Bounding H² instead of H: six Majorana fermions with five couplings

The γᵢ are Hermitian, with γᵢγⱼ + γⱼγᵢ = 2δᵢⱼ, and act on 8 states, of both fermion parities. A string is a Hermitian product such as iγ₁γ₂, and squares to 1. Enclose the lowest eigenvalue E₀ of
  (a) H = 2γ₁γ₂γ₃γ₅ − 2γ₂γ₃γ₄γ₆ − γ₂γ₃γ₅γ₆ + γ₂γ₄γ₅γ₆ + 2γ₃γ₄γ₅γ₆
  (b) H = 3γ₁γ₂γ₃γ₅ + 2γ₂γ₃γ₄γ₆ − γ₂γ₃γ₅γ₆ + γ₂γ₄γ₅γ₆ − 2γ₃γ₄γ₅γ₆

Bounds are rounded outwards (lower ones down, upper ones up). Percentages come from the rounded numbers as printed.

(a) A sum Σ aP of mutually anticommuting strings squares to Σ a², so it is at least −√(Σ a²). Splitting the terms into such groups,
  −2γ₂γ₃γ₄γ₆ − γ₂γ₃γ₅γ₆ + γ₂γ₄γ₅γ₆ + 2γ₃γ₄γ₅γ₆ ≥ −√(4 + 1 + 1 + 4) = −√10
  2γ₁γ₂γ₃γ₅ ≥ −2
and E₀ ≥ −2 − √10 ≥ −5.1623.

In H², only commuting pairs leave cross terms:
  2(2γ₁γ₂γ₃γ₅)(−2γ₂γ₃γ₄γ₆) = −8γ₁γ₄γ₅γ₆
  2(2γ₁γ₂γ₃γ₅)(γ₂γ₄γ₅γ₆) = −4γ₁γ₃γ₄γ₆
  2(2γ₁γ₂γ₃γ₅)(2γ₃γ₄γ₅γ₆) = 8γ₁γ₂γ₄γ₆
So H² = 14 − 8γ₁γ₄γ₅γ₆ − 4γ₁γ₃γ₄γ₆ + 8γ₁γ₂γ₄γ₆.

Grouping again,
  8γ₁γ₂γ₄γ₆ − 4γ₁γ₃γ₄γ₆ − 8γ₁γ₄γ₅γ₆ ≤ √(64 + 16 + 64) = 12
Thus H² ≤ 26 and E₀ ≥ −√26 ≥ −5.0991.

For an upper bound, start from the uniform mixture with γ₁γ₂γ₃γ₅ = −1, γ₂γ₃γ₄γ₆ = 1. With c = cos θ and s = sin θ, U = exp(iθG/2) has U†PU = cP + i·sPG if P anticommutes with G. Apply U in turn for
  G = iγ₂γ₅, c₁ = 21/29, s₁ = −20/29
  G = iγ₃γ₅, c₂ = 15/17, s₂ = 8/17
  G = iγ₁γ₆, c₃ = 40/41, s₃ = 9/41
Only products of the fixed strings have nonzero means in the starting state, so ⟨γ₁γ₂γ₃γ₅⟩ = −c₃ = −40/41, ⟨γ₂γ₃γ₄γ₆⟩ = c₁c₂c₃ = 12600/20213, ⟨γ₂γ₃γ₅γ₆⟩ = s₃ = 9/41, ⟨γ₂γ₄γ₅γ₆⟩ = −c₁s₂c₃ = −6720/20213, ⟨γ₃γ₄γ₅γ₆⟩ = s₁c₃ = −800/1189. This gives ⟨H⟩ = 2·(−40/41) − 2·(12600/20213) − 9/41 − 6720/20213 + 2·(−800/1189) ≤ −5.0955.

Hence −5.0991 ≤ E₀ ≤ −5.0955, a gap of 0.071% of the trial energy's depth below the spectrum's mean (at 0). Numerically (uncertified) E₀ ≈ −5.09902, so the upper bound has all of the slack, but for rounding.

(b) Grouping the terms,
  2γ₂γ₃γ₄γ₆ − γ₂γ₃γ₅γ₆ + γ₂γ₄γ₅γ₆ − 2γ₃γ₄γ₅γ₆ ≥ −√(4 + 1 + 1 + 4) = −√10
  3γ₁γ₂γ₃γ₅ ≥ −3
and E₀ ≥ −3 − √10 ≥ −6.1623.

The cross terms are
  2(3γ₁γ₂γ₃γ₅)(2γ₂γ₃γ₄γ₆) = 12γ₁γ₄γ₅γ₆
  2(3γ₁γ₂γ₃γ₅)(γ₂γ₄γ₅γ₆) = −6γ₁γ₃γ₄γ₆
  2(3γ₁γ₂γ₃γ₅)(−2γ₃γ₄γ₅γ₆) = −12γ₁γ₂γ₄γ₆
So H² = 19 + 12γ₁γ₄γ₅γ₆ − 6γ₁γ₃γ₄γ₆ − 12γ₁γ₂γ₄γ₆.

Grouping again,
  −12γ₁γ₂γ₄γ₆ − 6γ₁γ₃γ₄γ₆ + 12γ₁γ₄γ₅γ₆ ≤ √(144 + 36 + 144) = 18
Thus H² ≤ 37 and E₀ ≥ −√37 ≥ −6.0828.

For an upper bound, start from the uniform mixture with γ₁γ₂γ₃γ₅ = γ₂γ₃γ₄γ₆ = −1. Apply U in turn for
  G = iγ₂γ₅, c₁ = 21/29, s₁ = −20/29
  G = iγ₃γ₅, c₂ = 15/17, s₂ = −8/17
  G = iγ₁γ₆, c₃ = 40/41, s₃ = 9/41
Then ⟨γ₁γ₂γ₃γ₅⟩ = −c₃ = −40/41, ⟨γ₂γ₃γ₄γ₆⟩ = −c₁c₂c₃ = −12600/20213, ⟨γ₂γ₃γ₅γ₆⟩ = s₃ = 9/41, ⟨γ₂γ₄γ₅γ₆⟩ = c₁s₂c₃ = −6720/20213, ⟨γ₃γ₄γ₅γ₆⟩ = −s₁c₃ = 800/1189. This gives ⟨H⟩ = 3·(−40/41) + 2·(−12600/20213) − 9/41 − 6720/20213 − 2·(800/1189) ≤ −6.0711.

Hence −6.0828 ≤ E₀ ≤ −6.0711, a gap of 0.19% of the trial energy's depth below the spectrum's mean (at 0). Numerically E₀ ≈ −6.08276, so the upper bound has all of the slack, but for rounding.